A lower bound on the ⁵S° energy of Mn¹⁹⁺, starting from three moments of the distance between electrons

In Mn¹⁹⁺, N = 6 electrons move around a fixed nucleus of charge Z = 25. In atomic units their nonrelativistic Hamiltonian is H = Σ h_i + Σ 1/r_ij, with h = −½∇² − Z/r and the second sum over the 15 pairs. We bound E, the lowest energy with total spin S = 2, orbital angular momentum L = 0 and odd parity, in the continuum and not just in a basis set. H conserves those and the z components of S and L, so we fix them all. States and levels of H always mean those of this sector. Working is shown rounded, but the final bounds have been verified in interval arithmetic from the exact integrals. Bounds on E are rounded outwards, and the windows between them come from the printed numbers. Some other working uses unrounded values, so its last digits may not match, and a number printed as zero may only be small.

Shells and pairs
The levels of h are −Z²/2n², which is −312.5 for the K shell (1s) and −78.125 for the L shell (2s and 2p). Call everything orthogonal to them external, or X. There h ≥ −Z²/18 = −34.7. The lowest occupation of the shells is K²L⁴, with a one-electron energy of −(3/2)Z² = −937.5. Its only ⁵S° term comes from the configuration 1s² 2s 2p³.

The mean of any function of r₁₂ in a pair state is a combination of the direct and exchange radial integrals F^k and G^k of its k-th Legendre component. For Z = 1 these are:
integral | r₁₂ | 1/r₁₂ | 1/r₁₂²
F⁰(1s,1s) | 35/16 | 5/8 | 2/3
F⁰(1s,2s) | 1007/162 | 17/81 | 0.09007
G⁰(1s,2s) | −896/19683 | 16/729 | 512/10935
F⁰(1s,2p) | 2549/486 | 59/243 | 0.08833
G¹(1s,2p) | −896/2187 | 112/2187 | 256/3645
F⁰(2s,2s) | 2167/256 | 77/512 | 4/105
F⁰(2s,2p) | 2001/256 | 83/512 | 17/420
G¹(2s,2p) | −837/256 | 45/512 | 3/56
F⁰(2p,2p) | 1815/256 | 93/512 | 11/210
F²(2p,2p) | −165/256 | 45/512 | 2/21

They scale as 1/Z, Z and Z². Here are the pair states at Z = 25, with the mean number of pairs that the ⁵S° term has in each.
pair | number | integrals | ⟨r₁₂⟩ | ⟨1/r₁₂⟩ | ⟨1/r₁₂²⟩
1s² ¹S | 1 | F⁰ | 0.08750 | 15.62 | 416.7
1s2s ¹S | 1/2 | F⁰ + G⁰ | 0.2468 | 5.796 | 85.56
1s2s ³S | 3/2 | F⁰ − G⁰ | 0.2505 | 4.698 | 27.03
1s2p ¹P° | 3/2 | F⁰ + (1/3)G¹ | 0.2043 | 6.497 | 69.84
1s2p ³P° | 9/2 | F⁰ − (1/3)G¹ | 0.2153 | 5.643 | 40.57
2s² ¹S | 0 | F⁰ | 0.3386 | 3.760 | 23.81
2s2p ¹P° | 0 | F⁰ + (1/3)G¹ | 0.2691 | 4.785 | 36.46
2s2p ³P° | 3 | F⁰ − (1/3)G¹ | 0.3563 | 3.320 | 14.14
2p² ¹S | 0 | F⁰ + (2/5)F² | 0.2733 | 5.420 | 56.55
2p² ³P | 3 | F⁰ − (1/5)F² | 0.2888 | 4.102 | 20.83
2p² ¹D | 0 | F⁰ + (1/25)F² | 0.2826 | 4.629 | 35.12
The pairs 2s² ¹S and 2p² ¹S have the same symmetry. The element between them, −G¹(2s,2p)/√3, is 0.07551 for r₁₂ and −1.269 for 1/r₁₂.

The upper bound
Summed over the pairs, the repulsion is 15.62 + (1/2)·5.796 + (3/2)·4.698 + (3/2)·6.497 + (9/2)·5.643 + 3·3.320 + 3·4.102 = 83.0, so the hydrogenic state has the energy −854.5. With Z − q in place of Z in its orbitals, it has −(3/2)(Z² − q²) + 3.319(Z − q). That is least at q = 1.11, and gives E ≤ −856.3. Hydrogenic orbitals with the separate charges 24.6 for 1s, 23.5 for 2s and 22.4 for 2p, made orthogonal in order of n, give E ≤ −857.7.

A first lower bound
Bazley's inequality says that 1/r₁₂ ≥ Π(Π r₁₂ Π)⁻¹Π for any projector Π on pair states. For each pair we may choose Π according to where the other electrons are, since that commutes with everything that acts on the pair. Take Π to project on the KK, KL or LL pair states, whichever makes the number of K electrons 2. The resulting Hamiltonian conserves the occupation of the shells. With two K electrons, each pair within the K and L shells keeps a repulsion of 1/⟨r₁₂⟩. The exception is 2s² ¹S with 2p² ¹S, whose 2 × 2 matrix has to be inverted. That gives them 3.147 and 3.899, with −0.8696 between them. All other pairs keep nothing.

In K²L⁴ the repulsion kept is 11.43 + (1/2)·4.052 + (3/2)·3.993 + (3/2)·4.894 + (9/2)·4.646 + 3·2.807 + 3·3.463 = 66.5, which gives an energy of −871.0. In K²L³X, the K and L electrons must have spin 3/2. Of such terms, 1s² 2s 2p² ⁴P keeps the least repulsion, 11.43 + (1/2)·4.052 + (3/2)·3.993 + 4.894 + 3·4.646 + 2·2.807 + 3.463 = 47.4. In the same way, each other occupation that occurs in the sector has a floor under its energy.
occupation | one-electron energy ≥ | lowest term | repulsion kept | floor
K²L³X | −894.1 | 1s² 2s 2p² ⁴P | 47.4 | −846.7
K²L²X² | −850.7 | 1s² 2s 2p ³P° | 31.7 | −819.0
KL⁵ | −703.1 | – | 0 | −703.1
KL⁴X | −659.7 | – | 0 | −659.7
KL³X² | −616.3 | – | 0 | −616.3
L⁵X | −425.3 | – | 0 | −425.3
L⁴X² | −381.9 | – | 0 | −381.9
Of the remaining occupations that symmetry doesn't rule out, K²LX³ has the lowest floor, −787.8.
Every floor is higher, so E ≥ −871.0.

Spending the spare energy
The other occupations have energy to spare, and we can trade it for more repulsion in the lowest one. Write V = 1/r₁₂, W = Π(Π r₁₂ Π)⁻¹Π and Q = 1 − Π. Bazley's inequality loses Δ = ΠVΠ − W. For any operator Y, expanding (1 − r₁₂Y)†V(1 − r₁₂Y) ≥ 0 gives V ≥ Y + Y† − Y†r₁₂Y. With Y = (1 − τ)W + τVΠ, that is V ≥ ΠVΠ − (1 − τ)²Δ + τ(QVΠ + ΠVQ). The last term takes the pair out of Π, and we remove it by completing a square with any κ > 0:
V ≥ ΠVΠ − (1 − τ)²Δ − τ²σ²/κ − κQ, where σ² = ΠV²Π − (ΠVΠ)².
The best τ is Δκ/(Δκ + σ²), which recovers τΔ. In return, a pair that is outside Π now attracts with strength κ. We use this only where the other electrons' shells are those of K²L⁴ less a pair in Π, with its own κ and τ for KK, KL and LL pairs, and keep Bazley's inequality elsewhere.

For example, 1s2p ³P° has Δ = 5.643 − 1/0.2153 = 0.998 and σ² = 40.57 − 5.643² = 8.73. For small κ a class of pairs recovers about κΔ²/σ². Q can be divided as well. Let a pair with both electrons external pay κ′ in place of κ. If σ′² is the share of σ² that comes from such states, then σ²/κ becomes (σ² − σ′²)/κ + σ′²/κ′. Finding σ′² takes further exact integrals, beyond the three moments. Summed over the pairs:
pairs | Δ | σ² | σ′² | Δ²/σ²
KK | 4.20 | 173 | 120 | 0.10
KL | 8.82 | 114 | 42.3 | 0.68
LL | 3.45 | 21.4 | 9.75 | 0.56

Each other occupation pays for every pair whose removal leaves the same shells as removing a pair from K²L⁴. Its spare energy, the height of its floor above −871.0, has to cover both that payment and the gain in the bound.
occupation | spare energy | payment
K²L³X | 24.3 | 2κ_KL + 3κ_LL
K²L²X² | 52.0 | κ′_LL
KL⁵ | 167.9 | 5κ_KK + 10κ_KL
KL⁴X | 211.3 | κ_KK + 4κ_KL
KL³X² | 254.7 | κ′_KL
L⁵X | 445.7 | 5κ_KK
L⁴X² | 489.1 | κ′_KK

The occupation with the least to spare for each payment is K²L³X. A unit of its spare energy buys at first 0.68/2 = 0.34 from KL pairs or 0.56/3 = 0.19 from LL pairs, if κ′ = κ. It pays nothing for KK pairs, so only the other occupations limit κ_KK. We optimize the prices in several forms, to two digits, and note which occupation has the least left over.
form | κ_KK | κ_KL | κ_LL | κ′_KK | κ′_KL | κ′_LL | least left over | gain
all equal | 4 | 4 | 4 | 4 | 4 | 4 | K²L³X | 3.8
only KK pairs | 33 | 0 | 0 | 33 | 0 | 0 | KL⁵ | 1.9
only KK and KL pairs | 13 | 9.7 | 0 | 13 | 9.7 | 0 | K²L³X | 4.8
only KK and LL pairs | 32 | 0 | 6.8 | 32 | 0 | 6.8 | K²L³X | 3.6
κ′ = κ in each class | 19 | 6.4 | 2.1 | 19 | 6.4 | 2.1 | K²L³X | 5.1
all free | 20 | 5.7 | 1.8 | 480 | 240 | 44 | K²L³X | 7.3

The proof
KK pairs: σ²/κ is 52.8/20 + 120/480 = 2.89, so take τ = 0.59 ≈ 4.20/(4.20 + 2.89). The loss is 0.41²·4.20 + 0.59²·2.89 = 1.71.
KL pairs: σ²/κ is 71.8/5.7 + 42.3/240 = 12.8, so take τ = 0.41 ≈ 8.82/(8.82 + 12.8). The loss is 0.59²·8.82 + 0.41²·12.8 = 5.22.
LL pairs: σ²/κ is 11.6/1.8 + 9.75/44 = 6.68, so take τ = 0.34 ≈ 3.45/(3.45 + 6.68). The loss is 0.66²·3.45 + 0.34²·6.68 = 2.28.
So K²L⁴ keeps a repulsion of 83.0 − 9.2 = 73.8, for an energy of −863.7. After paying, the lowest other floors are −846.7 − 2·5.7 − 3·1.8 = −863.5 for K²L³X, −819.0 − 44 = −863.0 for K²L²X² and −381.9 − 480 = −861.9 for L⁴X².

Result
−863.8 ≤ E ≤ −857.7. The window of 6.1 is 7.4% of the hydrogenic state's repulsion, where Bazley's inequality alone left 13.3.